Weighted Anderson clusters for the spin-(1, 3/2) Heisenberg sawtooth chain

Each cell n ∈ ℤ has spins aₙ and bₙ of lengths 1 and 3/2 (ħ = 1), and

H = Σₙ [aₙ·bₙ + bₙ·aₙ₊₁ + aₙ·aₙ₊₁].

Bound the ground-state energy per cell, e, by sharing each coupling among its copies in a finite cluster, equally and then optimally.

Gaps come from the printed, rounded bounds.

If the translates of K add up to H, then e is at least K's lowest level. All bounds are verified and rounded outwards. On the consecutive sites a₁, b₁, a₂, equal shares give

K = a₁·b₁ + b₁·a₂ + a₁·a₂.

For total spin ½, with a₁ + b₁ of length ½ or 3/2, the matrix is [[−7/2, 0], [0, −7/2]]. The sectors of K begin at −3.5 for total spin ½ (2 multiplets), −2 for 3/2 (3), 0.5 for 5/2 (2) and 4 for 7/2 (1). So e ≥ −3.5.

On the consecutive sites a₁, b₁, a₂, b₂ (written a₁…b₂), equal shares give

K = (1/2) (a₁·b₁ + a₂·b₂) + b₁·a₂ + a₁·a₂.

The lowest sectors of K begin at −2 for total spin 0 (3 multiplets), −3.175 for 1 (7), −3.5791 for 2 (8) and −3.383 for 3 (6). The lowest is a root of 16λ³ + 72λ² + 41λ − 42. So e ≥ −3.580.

The lowest multiplet has ⟨a₁·b₁⟩ = −1.00 and ⟨a₂·b₂⟩ = −1.62. To first order, moving part of a positive coupling to a copy with a higher mean raises the level. Optimizing and rounding gives

K = 0.8 a₁·b₁ + 0.2 a₂·b₂ + b₁·a₂ + a₁·a₂.

The lowest sectors of K begin at −2 for total spin 0, −3.348 for 1, −(15 + √385)/10 ≈ −3.4621 for 2 and −2.513 for 3. So e ≥ −3.463. This cluster's −3.461 in the table below uses the shares before rounding.

Matrix-product states of bond dimension χ give e ≤ −3.063 (χ = 2), −3.161 (χ = 4), −3.184 (χ = 8) and −3.185 (χ = 16 to 48). For 8 of the 11 clusters tried, picked by their results, the table has the lower bound with equal shares, that level's total spin, and the bound with optimized shares. A gap is the distance to −3.185 as a fraction of |e| ≈ 3.185.

cluster | spins | states | equal shares | total spin | gap | optimized | gap | time
a₁b₁a₂ | 3 | 36 | −3.5 | degenerate | 9.9% | −3.5 | 9.9% | 0.02 s
a₁…b₂ | 4 | 144 | −3.580 | 2 | 12% | −3.461 | 8.7% | 0.04 s
a₁…a₃ | 5 | 432 | −3.5 | 0 | 9.9% | −3.230 | 1.4% | 0.09 s
a₁…b₃ | 6 | 1728 | −3.409 | 5/2 | 7.0% | −3.222 | 1.2% | 0.2 s
a₁…a₄ | 7 | 5184 | −3.379 | ½ | 6.1% | −3.206 | 0.66% | 0.5 s
b₁…b₄ | 7 | 6912 | −3.470 | 0 | 8.9% | −3.221 | 1.1% | 1 s
a₁…b₄ | 8 | 20736 | −3.317 | 3 | 4.1% | −3.205 | 0.63% | 3 s
b₁…a₅ | 8 | 20736 | −3.317 | 3 | 4.1% | −3.205 | 0.63% | 2 s

So −3.205 ≤ e ≤ −3.185. The lower bound comes from the row a₁…b₄, by a separate certificate that is not printed. Optimized, a₁…a₃ already beats the −3.317 of eight spins with equal shares. The cluster b₁…b₄, which cuts a₁·b₁, a₁·a₂ on the left and b₄·a₅, a₄·a₅ on the right, leaves an optimized gap of 0.036, which is 1.7 times the 0.021 of a₁…a₄, which cuts b₀·a₁, a₀·a₁ on the left and a₄·b₄, a₄·a₅ on the right. On a₁…b₃ optimizing gains 0.187. With the rest kept equal, reweighting aₙ·bₙ alone recovers 70% of the unrounded gain; bₙ·aₙ₊₁ alone, 1%; aₙ·aₙ₊₁ alone, 13% (separate gains need not add up).

On b₁…a₅, the rounded shares below, listed from left to right, prove e ≥ −3.206. This cluster's −3.205 in the table above uses the shares before rounding. At the optimum, some state of the lowest level gives all copies of a term one mean. The means are uncertified.

term | copies' means at equal shares | new shares | common mean at the optimum | trial state
aₙ·bₙ | −1.76, −2.16, −1.73 | 0.16, 0.5, 0.34 | −1.792 | −1.808
bₙ·aₙ₊₁ | −2.04, −1.33, −0.90, −1.00 | 0.01, 0.34, 0.5, 0.15 | −1.783 | −1.808
aₙ·aₙ₊₁ | 0.16, 0.12, −0.63 | 0.25, 0.51, 0.24 | 0.371 | 0.430

Periodic rings have the uncertified energies per cell −3.1696 for 3 cells (above [−3.205, −3.185]) and −3.1875 for 4 (inside).

With coupling J on aₙ·aₙ₊₁, the cluster a₁…b₂ has these rounded best shares. The upper bounds use χ ≤ 16.

J | equal-share bound | shares of aₙ·bₙ | e ≥ | e ≤
0.25 | −3.879 | 0.15, 0.85 | −3.763 | −3.665
0.5 | −3.633 | 0.32, 0.68 | −3.564 | −3.481
1.5 | −4.113 | 0.75, 0.25 | −3.900 | −3.147
2 | −4.920 | 0.75, 0.25 | −4.443 | −3.480